Error bounds on the C2–C3 spin correlation in cyclopropenone

Cyclopropenone, C₃H₂O, is the planar ring C(O)–CH–CH, numbered 1 to 3 in that order, with O4 on C1. The ring atoms lie on a circle in the yz plane, with z pointing from its centre to C1 and numbers increasing from +z towards +y, and outside bonds are radial. Its bonds, and their symmetric copies, are C1–C2 = 1.44, C2–C3 = 1.35, C1–O4 = 1.20 and C–H = 1.09 Å. Ĥ is the Coulomb Hamiltonian of 4 π electrons (24 more are frozen) in 4 orbitals: π₁² π₂² of Hartree–Fock (RHF) in cc-pVDZ, and the 2 virtual π combinations closest to the STO-3G space. Its rounded integrals define a finite-basis problem, not the continuum one. Energies are in mEh, with totals counted from E(RHF) = −189.548 Eh. The Fock levels are π₁ −575 (38% on C1), π₂ −414 (42% on O4), π₃ 231 (50% each on C2 and C3) and π₄ 307 (62% on C1). Percentages are uncertified weights of orbitals on atoms and, below, of vectors in excitations i → a of the RHF determinant (only the largest are listed).

ψ is the lowest of 12 ¹A₁ states (in C₂v), and A is the C2–C3 spin correlation, the scalar product of the π spins on the two atoms. Operators are projected on these states. Atomic orbitals are the valence STO-3G functions, projected on the active orbitals and Löwdin-orthogonalized. Enclose ⟨A⟩ in ψ from the means E, a and standard deviations σ, Δ of Ĥ, A in trial states φ: the normalized Møller–Plesset wavefunctions through a given order. A sharp floor under the second level may be used. Bounds are rounded outwards. Widths are taken from the printed bounds; other table entries, intermediate steps and diagnostics use unrounded values.

As an exception, ratios quoted in the text come from the printed numbers. Bounds on sin θ are rounded up, and the worst-case cos θ down.

On the ¹A₁ states, verified factorizations give A₋ = −0.75 ≤ A ≤ A₊ = 0. The determinant's Δ² = 0.362² is 36% π₂² → π₃², 35% π₁ π₂ → π₃² and 13% π₂ → π₄, and its σ² = 186² is 30% π₁² → π₄², 20% π₁ π₂ → π₃² and 19% π₂² → π₃². The second ¹A₁ level (86% π₂ → π₄), rounded down, is β = 410. A verified Cholesky factorization of Ĥ − β plus a rank-one term proves that only ψ lies below it (this step needs the whole matrix, and is not timed below).

Write ψ = φ cos θ + χ sin θ, with χ ⊥ φ. Any admixture of levels above β adds to the spread of φ's energy, so (Temple, Eckart) tan θ ≤ σ/(β − E), which for order 1 is 71.99/(410 + 30.9): at worst, sin θ = 0.1612 and cos θ = 0.9869. If B ⪰ 0 has mean b in φ, Cauchy–Schwarz gives ⟨B⟩ ≥ ⟨ψ|B|φ⟩²/b ≥ (b cos θ − Δ sin θ)²/b for a positive bracket (Weinhold). Here a = −0.3320 and Δ = 0.3725. For B = A + 0.75 the bracket is 0.4180×0.9869 − 0.3725×0.1612 = 0.3525, so ⟨A⟩ ≥ −0.75 + 0.3525²/0.4180 ≈ −0.453. For B = 0 − A the bracket is 0.3320×0.9869 − 0.3725×0.1612 = 0.2676, so ⟨A⟩ ≤ 0 − 0.2676²/0.3320 ≈ −0.215.

The same steps for each trial state, with the milliseconds taken to find it, give:
φ | dimension | ms | E | σ | a | Δ | sin θ ≤ | lower | upper
RHF | 1 | <0.1 | 0.0 | 186 | −0.2776 | 0.362 | 0.414 | −0.584 | −0.038
order 1 | 9 | 0.2 | −30.9 | 72.0 | −0.3320 | 0.373 | 0.162 | −0.453 | −0.215
order 2 | 12 | 0.3 | −36.1 | 34.9 | −0.3607 | 0.375 | 0.0780 | −0.420 | −0.302
order 3 | 12 | 0.3 | −37.4 | 18.3 | −0.3758 | 0.375 | 0.0409 | −0.407 | −0.345
order 4 | 12 | 0.4 | −37.7 | 9.67 | −0.3836 | 0.375 | 0.0216 | −0.400 | −0.367
order 6 | 12 | 0.5 | −37.8 | 2.54 | −0.3895 | 0.375 | 0.00568 | −0.3938 | −0.3852
order 8 | 12 | 0.6 | −37.8 | 0.594 | −0.3908 | 0.375 | 0.00133 | −0.3918 | −0.3898

The RHF value, −0.27763, is first excluded by order 2, and order 8 proves that correlation in this space lowers ⟨A⟩ by 0.1121 to 0.1142. ⟨A⟩ is negative, as RHF is the first to prove. Since separable states of two orbitals cannot go below −1/4, these two are entangled. The width at order 8 is 1.8% of 0.113, the distance from RHF's −0.278 to the uncertified true −0.391.

Diagonalization (uncertified) gives E₀ = −37.80 and ⟨A⟩ = −0.39107, and locates the slack. For some of the trial states, the table compares the bound on sin θ that an exact E₀ would allow with the true value, and then shows what the error χ is made of and how much it changes ⟨A⟩:
φ | E − E₀ | Eckart's √((E − E₀)/(β − E₀)) | true sin θ | χ | unsigned cosine of χ and (A − a)φ | linear term, sin 2θ ⟨χ, Aφ⟩ | ⟨A⟩ − a
order 1 | 6.9 | 0.13 | 0.10 | 67% doubles | 0.76 | −0.058 | −0.059
order 2 | 1.7 | 0.062 | 0.053 | 52% doubles | 0.76 | −0.030 | −0.030
order 3 | 0.45 | 0.032 | 0.027 | 46% doubles | 0.74 | −0.015 | −0.015
order 4 | 0.12 | 0.017 | 0.014 | 43% doubles | 0.72 | −0.0074 | −0.0075
order 6 | 0.0071 | 0.0040 | 0.0032 | 40% doubles | 0.67 | −0.0016 | −0.0016

At order 2, the bound on sin θ is 1.5 times the truth: it allows for an error only 448 above E₀, while the root-mean-square excitation is 660.

With order 8's sin θ ≤ 0.00133, the same quantity at some other places (* averaged over equivalent places) is bounded too:
place | range | RHF | a | Δ | lower | upper
C1–C2* | [−0.375, 0] | −0.0643 | −0.05561 | 0.133 | −0.05597 | −0.05525
C1–O4 | [−0.75, 0] | −0.2268 | −0.3154 | 0.370 | −0.3164 | −0.3144
C2–O4* | [−0.375, 0] | −0.0258 | −0.02839 | 0.0992 | −0.02865 | −0.02812

This proves the order C2–C3 < C1–O4 < C1–C2 < C2–O4.